Exactly solvable pieces for the spin-1 Heisenberg model on a modulated checkerboard lattice, J = (1, 3/4, 1, 1/4)

Spins 1 sit on an infinite checkerboard lattice with a periodic pattern of couplings. Its 2D cell has two sites (A, B), and A(0,1) is A shifted by (0,1) cells. Each cell's six bonds form four symmetry classes:
class 1, J₁ = 1: A–A(0,1) (making chains)
class 2, J₂ = 3/4: A–B(0,−1), A–B(1,−1) (making chains)
class 3, J₃ = 1: A–B, A–B(1,0) (making chains)
class 4, J₄ = 1/4: B–B(1,0) (making chains)
H = Σ J Sᵢ·Sⱼ counts each bond once, with ħ = 1. Bound the ground-state energy per site, e.

Decimal bounds are rounded outwards (lower ones down, upper ones up). Gaps and percentages come from the printed numbers.

Let cₖ be the mean of ⟨S·S⟩ over class k. The classes have 1/2, 1, 1 and 1/2 bonds per site, so e = (1/2)c₁ + (3/4)c₂ + c₃ + (1/8)c₄. An operator inequality on a small piece, averaged over its symmetry copies, constrains c₁, c₂, c₃ and c₄ in any state. Minimizing e under such constraints gives a lower bound. A piece's sites are numbered as listed, and a sum of spins shares its letter with its quantum number.

Single bonds allow −2 ≤ c₁, c₂, c₃, c₄ ≤ 1, so e ≥ −19/4, with the optimum c = (−2, −2, −2, −2).

Stars.
(a) On the four-arm star {A, B, A(0,1), A(0,−1), B(1,0)}, K = S₂+S₃+S₄+S₅ and T = S₁+K give S₁·K = (1/2)T(T+1) − (1/2)K(K+1) − 1, with minimum −5 at (K, T) = (4, 3) (next −4 at (3, 2), then −3 at (2, 1)). Its bonds 1–3, 1–4 (class 1) and 1–2, 1–5 (class 3) give 2c₁ + 2c₃ ≥ −5, which the last optimum's −8 violates.
(b) The four-arm star {A, B, B(1,0), B(0,−1), B(1,−1)} has the levels of (a). Its bonds 1–4, 1–5 (class 2) and 1–2, 1–3 (class 3) give 2c₂ + 2c₃ ≥ −5, which the last optimum's −8 violates.
(c) The four-arm star {B, A, A(−1,0), B(1,0), B(−1,0)} has the levels of (a). Its bonds 1–2, 1–3 (class 3) and 1–4, 1–5 (class 4) give 2c₃ + 2c₄ ≥ −5, which the last optimum's −8 violates.
(d) On the six-arm star {A, B, A(0,1), A(0,−1), B(1,0), B(0,−1), B(1,−1)}, K = S₂+…+S₇ and T = S₁+K give S₁·K = (1/2)T(T+1) − (1/2)K(K+1) − 1, with minimum −7 at (K, T) = (6, 5) (next −6 at (5, 4), then −5 at (4, 3)). Its bonds 1–3, 1–4 (class 1), 1–6, 1–7 (class 2) and 1–2, 1–5 (class 3) give 2c₁ + 2c₂ + 2c₃ ≥ −7, which the last optimum's −12 violates.
By (a), (b), (c) and (d), e = (1/16)(2c₁ + 2c₃) + (3/16)(2c₂ + 2c₃) + (1/16)(2c₃ + 2c₄) + (3/16)(2c₁ + 2c₂ + 2c₃) ≥ −5/16 − 15/16 − 5/16 − 21/16 = −23/8, now at c = (−1, −1, −3/2, −1).

Simplices.
(e) On the triangle {A, B, A(0,1)}, T = S₁+S₂+S₃ gives S₁·S₂ + S₁·S₃ + S₂·S₃ = (1/2)T(T+1) − 3, with minimum −3 at T = 0 (next −2 at 1, then 0 at 2). Its bonds 1–3 (class 1), 2–3 (class 2) and 1–2 (class 3) give c₁ + c₂ + c₃ ≥ −3, which the last optimum's −7/2 violates.
(f) On the tetrahedron {A, B, A(0,1), B(1,0)}, T = S₁+S₂+S₃+S₄ gives S₁·S₂ + S₁·S₃ + S₁·S₄ + S₂·S₃ + S₂·S₄ + S₃·S₄ = (1/2)T(T+1) − 4, with minimum −4 at T = 0 (next −3 at 1, then −1 at 2). Its bonds 1–3 (class 1), 2–3, 3–4 (class 2), 1–2, 1–4 (class 3) and 2–4 (class 4) give c₁ + 2c₂ + 2c₃ + c₄ ≥ −4, which the last optimum's −7 violates.
The new optimum also rests on a piece of an earlier kind.
(g) On the two-arm star {A, B, B(1,0)}, K = S₂+S₃ and T = S₁+K give S₁·K = (1/2)T(T+1) − (1/2)K(K+1) − 1, with minimum −3 at (K, T) = (2, 1) (next −2 at (1, 0), then −1 at (1, 1) and (2, 2)). Its two bonds of class 3 give 2c₃ ≥ −3, which the last optimum's −3 just meets.
By c₄ ≤ 1, (g), (e) and (f), e = (1/8)(−c₄) + (1/8)(2c₃) + (1/4)(c₁ + c₂ + c₃) + (1/4)(c₁ + 2c₂ + 2c₃ + c₄) ≥ −1/8 − 3/8 − 3/4 − 1 = −9/4, now at c = (−1, −1/2, −3/2, 1).

Complete multipartite pieces gain nothing, as c = (−1, −1/2, −3/2, 1) still satisfies both inequalities kept for these pieces: c₁ + c₂ + c₃ + c₄ ≥ −6, from equal weights on the square {A, B, A(0,1), B(1,0)} (opposite corners first); and 2c₂ + 2c₃ ≥ −6, from equal weights on the square {A, A(1,0), B(1,0), B(1,−1)} (opposite corners first).

Pieces with weighted inner bonds.
(h) On the tetrahedron {A, B, A(0,1), B(1,0)}, K = S₂+S₃+S₄ and T = S₁+K give 2S₁·K + S₂·S₃ + S₂·S₄ + S₃·S₄ = T(T+1) − (1/2)K(K+1) − 5, with minimum −6 at (K, T) = (1, 0) and (2, 1) (next −5 at (3, 2), then −4 at (1, 1)). Its bonds 1–3 (class 1), 2–3, 3–4 (class 2), 1–2, 1–4 (class 3) and 2–4 (class 4), counted with their weights, give 2c₁ + 2c₂ + 4c₃ + c₄ ≥ −6, which the last optimum's −8 violates.
(i) On the bow tie {B, A, A(0,1), A(−1,0), A(−1,1)}, K = S₂+S₃, L = S₄+S₅, M = K+L and T = S₁+M give 2S₁·M + S₄·S₅ + S₂·S₃ = T(T+1) − M(M+1) + (1/2)L(L+1) + (1/2)K(K+1) − 6, with minimum −8 at (K, L, M, T) = (1, 1, 2, 1), (1, 2, 3, 2) and (2, 2, 4, 3) (next −7 at (0, 1, 1, 0) and (0, 2, 2, 1)), up to swapping like groups of sites. Its bonds 2–3, 4–5 (class 1), 1–3, 1–5 (class 2) and 1–2, 1–4 (class 3), counted with their weights, give 2c₁ + 4c₂ + 4c₃ ≥ −8, which the last optimum's −10 violates.
By (h) and (i), e = (1/8)(2c₁ + 2c₂ + 4c₃ + c₄) + (1/8)(2c₁ + 4c₂ + 4c₃) ≥ −3/4 − 1 = −7/4, now at c = (0, −1/2, −3/2, 1).

Trial states give upper bounds.
Point the spins in a plane, with A at 0°, B at 155°, and turn them by 0° and 300° per cell along the two axes. Then c₁ = cos 60°, c₂ = cos 145°, c₃ = cos 155° and c₄ = cos 0°, so e ≤ −1.1456.
Put B down and A up in every cell. Then 0 of 1, 2 of 2, 2 of 2 and 0 of 1 bonds are antiparallel, so c = (1, −1, −1, 1) and e ≤ −9/8 = −1.125.
On each antiparallel bond, with i up and j down, now apply exp(−2iθ SˣᵢSʸⱼ), and write s = sin θ, u = cos θ. These gates commute, and a partner of spin S shortens a site's mean spin by u^(2S). Summing 2S over a site's partners gives m = 8. With g = uᵐ⁻¹, a gated bond's ⟨S·S⟩ is multiplied by gᵢgⱼ + s(gᵢ + gⱼ), and any other's by u^(2S) for each partner that its ends don't share:
  c₁ = u⁸
  c₂ = −u¹⁴ − 2su⁷
  c₃ = −u¹⁴ − 2su⁷
  c₄ = u⁸
At s = 0.16, c ≈ (0.9015, −1.1262, −1.1262, 0.9015) and e ≤ −1.4074.
Or isolate the bond {A, B}, repeated in every cell. Rotation-averaged ground states make all other bonds vanish. So e ≤ (−2)/2 = −1.

Each row keeps the pieces above it, except in the last column. Gaps run from the exact fractions above to the −1.4074 of the gated state, relative to its magnitude.
pieces added | inequalities kept for these pieces (the strongest for each left side) | e ≥ | gap | e ≥ from these and single bonds
single bonds | 8 | −4.7500 | 238% | −4.7500
stars | 27 | −2.8750 | 104% | −2.8750
simplices | 4 | −2.2500 | 60% | −2.3750
complete multipartite pieces | 2 | −2.2500 | 60% | −3.8750
pieces with weighted inner bonds | 308 | −1.7500 | 24% | −1.7500
The last column also rests on:
  for simplices, e = (1/4)c₃ + (1/8)(−c₄) + (1/4)(c₁ + c₂ + c₃) + (1/4)(c₁ + 2c₂ + 2c₃ + c₄) ≥ −1/2 − 1/8 − 3/4 − 1 = −19/8
  for complete multipartite pieces, e = (3/8)c₁ + (1/4)c₃ + (1/8)(c₁ + c₂ + c₃ + c₄) + (5/16)(2c₂ + 2c₃) ≥ −3/4 − 1/2 − 3/4 − 15/8 = −31/8
Of the inequalities kept in all rows together, 330 aren't printed above, as no bound in the table needs them.

So −1.7500 ≤ e ≤ −1.4074. The gated state leaves slack 1.9473 in (h) and 0.7934 in (i). Multiplied by 1/8 and 1/8, that is 71% and 29% of the gap of 0.3426. With e ≤ −1.4074, single bonds and the lettered inequalities force c₂ ≤ 0.686; c₃ ≥ −1.500; c₄ ≥ −1.371.

Varying J₃ alone also uses:
  3c₁ + 6c₂ + 2c₃ + c₄ ≥ −9, from weights 3 (1–2, 1–3, 1–4) and 1 (2–3, 2–4, 3–4) on the tetrahedron {A, A(0,−1), B(0,−1), B(1,−1)}
  6c₁ + 6c₂ + 2c₃ + c₄ ≥ −12, from weights 3 (1–2, 1–3, 1–4, 1–5) and 1 (3–4, 3–5, 4–5) on the 5-site piece {A, A(0,1), A(0,−1), B(0,−1), B(1,−1)}
  4c₁ + 6c₂ + 6c₃ + 2c₄ ≥ −10, from weights 2 (1–2, 1–3, 1–4, 1–5, 1–6, 1–7) and 1 (2–3, 2–4, 3–4, 5–6, 5–7, 6–7) on the 7-site piece {A, B, A(0,1), B(1,0), A(0,−1), B(0,−1), B(1,−1)}
  12c₁ + 18c₂ + 16c₃ + 5c₄ ≥ −30, from weights 6 (1–2, 1–3, 1–4, 1–5, 1–6, 1–7), 3 (5–6, 5–7, 6–7) and 2 (2–3, 2–4, 3–4) on the 7-site piece {A, A(0,−1), B(0,−1), B(1,−1), B, A(0,1), B(1,0)}
The bound is then a broken line:
J₃ | optimal c | e ≥
0 to 1/4 | (−1, −3/2, 1, 1) | −3/2 + J₃
1/4 to 2/3 | (−1, −11/10, −1/5, 1) | −6/5 − (1/5)J₃
2/3 to 3/4 | (−1, −5/6, −1/2, 1) | −1 − (1/2)J₃
3/4 to 2 | (0, −1/2, −3/2, 1) | −1/4 − (3/2)J₃